Bounds on the lowest ²Σ⁺, ⁴Π and ²Π levels of BeHe³⁺ at R = 2 bohr

Three electrons move in the continuum around fixed nuclei: Be and He are a distance R apart, where R = 2. In atomic units Ĥ = h₁ + h₂ + h₃ + 1/r₁₂ + 1/r₁₃ + 1/r₂₃, with h = −∇²/2 − 4/r_Be − 2/r_He. Energies omit the nuclear repulsion, 8/2 = 4. The point group is C∞v, of whose rotations about the z axis only multiples of 45° are used to sort the states. In each of the sectors ²Σ⁺ (totally symmetric), ⁴Π (transforming like x) and ²Π, the levels are E₀ ≤ E₁ ≤ …, with each multiplet counted once. Enclose E₀.

Bounds are rounded outwards (lower ones and ρ down, upper ones up). Percentage gaps come from the printed numbers.

The simplest bound unites the centres. With the hydrogen-like g_A = −∇²/2 − 6/r_A, h = (2/3)g_Be + (1/3)g_He, so dropping the repulsion and filling each g's shells gives at least −40.5 for doublets (1s² 2s) and −27 for quartets (1s 2s 2p). The states of h below −0.88 are counted by the eigenvalues above 1 of its Birman–Schwinger kernel. Expanding that in 1300 Sturmians, with a bound on the rest, shows that eigenvalue number 30 is at most 0.982, so there are only 29: 9×σ + 6×π + 3×δ + φ. Gaussian orbitals |i⟩ approximate those, and 8×σ + 4×π + δ more allow for correlation. Bounds on their residuals prove h ≥ Σ eᵢ|i⟩⟨i| − 0.88(1 − P), where P projects on all 47. These are the main ones used below, with their radius about the centre of charge, their mean inverse distance from each kind of centre (which shows where they sit) and their e:

orbital | √⟨r²⟩ | ⟨1/r_Be⟩ | ⟨1/r_He⟩ | e
1σ | 0.787 | 4.00 | 0.50 | −9.011
2σ | 1.36 | 0.64 | 1.82 | −4.125
1π | 1.40 | 1.01 | 0.51 | −2.956
3σ | 1.38 | 0.98 | 1.06 | −2.829
4σ | 1.8 | 1.04 | 0.37 | −2.725
2π | 2.0 | 0.56 | 0.66 | −1.967
5σ | 2.6 | 0.44 | 0.60 | −1.798
1δ | 2.3 | 0.51 | 0.42 | −1.637
3π | 3.0 | 0.49 | 0.33 | −1.494
4π | 3.0 | 0.41 | 0.44 | −1.203
1φ | 3.5 | 0.33 | 0.30 | −1.026

Without repulsion a configuration has its bare energy, the sum of its e. Bazley's projection restores part of the repulsion: by Cauchy–Schwarz, 1/r₁₂ is at least the operator that is (Q r₁₂ Q)⁻¹ on a set Q of orbital pairs and 0 elsewhere. With the three projected repulsions kept together, a state with an electron outside P is only known to lie above the other two electrons' bound plus that electron's −0.88. That is a ceiling on the bounds, at −15.823 − 0.88 = −16.703 for doublets and −12.562 − 0.88 = −13.442 for quartets. With all pairs in Q, the sectors with the lowest bounds are:

sector | lowest configuration | bare | configurations | E₀ ≥
²Σ⁺ | (1σ)² 2σ | −9.011 − 9.011 − 4.125 = −22.147 | 4105 | −18.828
²Π | (1σ)² 1π | −9.011 − 9.011 − 2.956 = −20.978 | 5868 | −17.262
²Δ | (1σ)² 1δ | −9.011 − 9.011 − 1.637 = −19.659 | 4265 | ceiling
²Φ | (1σ)² 1φ | −9.011 − 9.011 − 1.026 = −19.048 | 2778 | ceiling
⁴Π | 1σ 2σ 1π | −9.011 − 4.125 − 2.956 = −16.092 | 2785 | −14.193
⁴Σ⁺ | 1σ 2σ 3σ | −9.011 − 4.125 − 2.829 = −15.965 | 1767 | −14.167
⁴Σ⁻ | 1σ (1π)² | −9.011 − 2.956 − 2.956 = −14.923 | 1342 | ceiling
⁴Δ | 1σ 2σ 1δ | −9.011 − 4.125 − 1.637 = −14.773 | 1991 | ceiling
⁴Φ | 1σ 2σ 1φ | −9.011 − 4.125 − 1.026 = −14.162 | 1285 | ceiling

The next bare energies in ²Σ⁺ are (1σ)² 3σ at −20.851, (1σ)² 4σ at −20.747 and (1σ)² 5σ at −19.820. The next bare energies in ⁴Π are 1σ 2σ 2π at −15.103, 1σ 1π 3σ at −14.796 and 1σ 1π 4σ at −14.692. The next bare energies in ²Π are (1σ)² 2π at −19.989, (1σ)² 3π at −19.516 and (1σ)² 4π at −19.225. With Q limited to pairs of the lowest orbitals (35 s in all), the ceiling and the first two levels' bounds are:

orbitals | ²Σ⁺ ceiling | E₀ ≥ | E₁ ≥ | ⁴Π ceiling | E₀ ≥ | E₁ ≥ | ²Π ceiling | E₀ ≥ | E₁ ≥
2 | −17.067 | −19.238 | −19.017 | −13.481 | −15.558 | −14.798 | −17.067 | −19.144 | −18.155
4 | −17.063 | −19.233 | −19.013 | −13.481 | −14.569 | −14.324 | −17.063 | −18.151 | −17.678
5 | −17.040 | −19.195 | −18.886 | −13.464 | −14.552 | −14.312 | −17.040 | −18.128 | −17.655
8 | −17.009 | −19.163 | −17.928 | −13.461 | −14.279 | −14.076 | −17.009 | −17.624 | −17.602
13 | −17.004 | −19.150 | −17.585 | −13.456 | −14.261 | −13.780 | −17.004 | −17.594 | −17.328
18 | −16.991 | −19.135 | −17.562 | −13.454 | −14.258 | −13.674 | −16.991 | −17.580 | −17.211
29 | −16.988 | −19.130 | −17.559 | −13.453 | −14.248 | −13.565 | −16.988 | −17.574 | −17.081
37 | −16.936 | −19.071 | −17.483 | −13.448 | −14.225 | −13.543 | −16.936 | −17.516 | −17.021
47 | −16.703 | −18.828 | −17.212 | −13.442 | −14.193 | −13.528 | −16.703 | −17.262 | −16.775

For a normalized ψ of K symmetrized correlated Gaussians, λ = ⟨Ĥ⟩ is an upper bound and r = (Ĥ − λ)ψ is the residual. If λ < ρ ≤ E₁, then (Ĥ − E₀)(Ĥ − ρ) ≥ 0, which gives Temple's E₀ ≥ λ − ‖r‖²/(ρ − λ). Even with half its kinetic energy, h is certified to stay above −18.5. So with T the electrons' kinetic energy and any s > 0, Ĥ + c ≥ (T + s)/2 for c = 55.5 + s/2. Dividing the product by Ĥ + c discounts the residual's short wavelengths, and gives the weighted bound E₀ ≥ λ − μ(ρ + c)/(ρ − λ) for a certified μ ≥ 2⟨r|(T + s)⁻¹|r⟩. Both norms are rounded up far enough to cover the rounding of λ.

²Σ⁺ has ρ = −17.212, s = 20 and c = 65.5:

K | λ | ‖r‖² | μ | Temple's bound | weighted bound | seconds
4 | −18.439 | 87.8 | 0.342 | −90.0 | −31.899 | 0.2
8 | −18.597 | 65.5 | 0.118 | −65.9 | −22.712 | 0.6
16 | −18.643 | 42.8 | 0.0409 | −48.6 | −20.024 | 1.1
32 | −18.658 | 24.6 | 0.0101 | −35.7 | −18.996 | 2.9
64 | −18.6629 | 9.45 | 0.00160 | −25.18 | −18.7162 | 8.9
128 | −18.66359 | 4.56 | 0.000290 | −21.81 | −18.67324 | 34
256 | −18.66370 | 2.41 | 5.45×10⁻⁵ | −20.33 | −18.66552 | 130

In the last row ρ − λ = 1.45170, so the weighted bound subtracts 5.45×10⁻⁵·48.288/1.45170 ≤ 0.00182.

⁴Π has ρ = −13.528, s = 20 and c = 65.5 (its Gaussians also reach ⁴Φ, which Bazley's bound puts above −13.442):

K | λ | ‖r‖² | μ | Temple's bound | weighted bound | seconds
4 | −13.913 | 55.7 | 0.236 | −158.6 | −45.772 | 0.4
8 | −14.079 | 39.5 | 0.0974 | −85.8 | −23.267 | 1.0
16 | −14.138 | 29.3 | 0.0407 | −62.2 | −17.606 | 2.3
32 | −14.163 | 15.7 | 0.0136 | −38.9 | −15.277 | 5.8
64 | −14.169 | 9.32 | 0.00405 | −28.8 | −14.498 | 18
128 | −14.1718 | 4.85 | 0.00107 | −21.71 | −14.2582 | 69
256 | −14.1722 | 3.01 | 0.000274 | −18.85 | −14.1944 | 200

In the last row ρ − λ = 0.6442, so the weighted bound subtracts 0.000274·51.972/0.6442 ≤ 0.0222.

²Π has ρ = −16.775, s = 20 and c = 65.5 (its Gaussians also reach ²Φ, which Bazley's bound puts above −16.703):

K | λ | ‖r‖² | μ | Temple's bound | weighted bound | seconds
4 | −16.934 | 75.1 | 0.172 | −489.3 | −69.643 | 0.5
8 | −17.032 | 43.5 | 0.0770 | −186.3 | −31.631 | 1.2
16 | −17.073 | 38.9 | 0.0351 | −147.7 | −22.813 | 2.8
32 | −17.088 | 20.3 | 0.00879 | −82.0 | −18.457 | 6.8
64 | −17.092 | 9.63 | 0.00261 | −47.5 | −17.494 | 17
128 | −17.093 | 7.07 | 0.000661 | −39.4 | −17.195 | 58
256 | −17.0940 | 4.11 | 0.000213 | −30.0 | −17.1266 | 200

In the last row ρ − λ = 0.3190, so the weighted bound subtracts 0.000213·48.725/0.3190 ≤ 0.0326.

Here are the lower bounds together. In brackets is each one's gap to the best upper bound, relative to the ionization energy (the ion's ground energy, from a separate trial function, less this level's upper bound: −15.663 + 18.663 = 3.000 for ²Σ⁺, −15.663 + 17.094 = 1.431 for ²Π) and the mean electron repulsion (1.768 for ⁴Π).

method | ²Σ⁺ | ⁴Π | ²Π
united centres | −40.5 (728%) | −27 (726%) | −40.5 (1636%)
bare | −22.147 (116%) | −16.092 (109%) | −20.978 (271%)
Bazley, 47 orbitals | −18.828 (5.5%) | −14.193 (1.2%) | −17.262 (12%)
Temple | −20.33 (56%) | −18.85 (265%) | −30.0 (902%)
weighted | −18.66552 (0.061%) | −14.1944 (1.3%) | −17.1266 (2.3%)
E₀ ∈ | [−18.66552, −18.66370] | [−14.193, −14.1722] | [−17.1266, −17.0940]

⁴Π − ²Σ⁺ is in [4.47070, 4.49332], and the first row whose bound on ⁴Π proves that order is "bare". ²Π − ²Σ⁺ is in [1.53710, 1.57152], and the first row whose bound on ²Π proves that order is "Bazley, 47 orbitals". Adding 4 for the centres puts ²Σ⁺ above −14.666, at least 0.931 above separated ground-state Be²⁺ + He⁺ (at most −(4 − 5/16)² − 2 ≤ −15.597, by a screened 1s² trial function). The lowest doublet is ²Σ⁺, as the same methods give ²Π ≥ −17.1266 and at least −16.703 in every other sector. The lowest quartet is ⁴Π, as the same methods give ⁴Σ⁺ ≥ −14.167 and at least −13.442 in every other sector. The last trial functions have these means, which are not bounds (Σ runs over the electrons or their pairs, and equivalent centres are averaged):

state | kinetic energy | r₁₂ | Σ1/rᵢⱼ | Σ1/r_Be | Σ1/r_He
²Σ⁺ | 15.748 | 1.58 | 3.245 | 7.911 | 3.007
⁴Π | 11.290 | 2.00 | 1.768 | 5.342 | 2.932
²Π | 14.504 | 1.57 | 3.361 | 7.955 | 1.570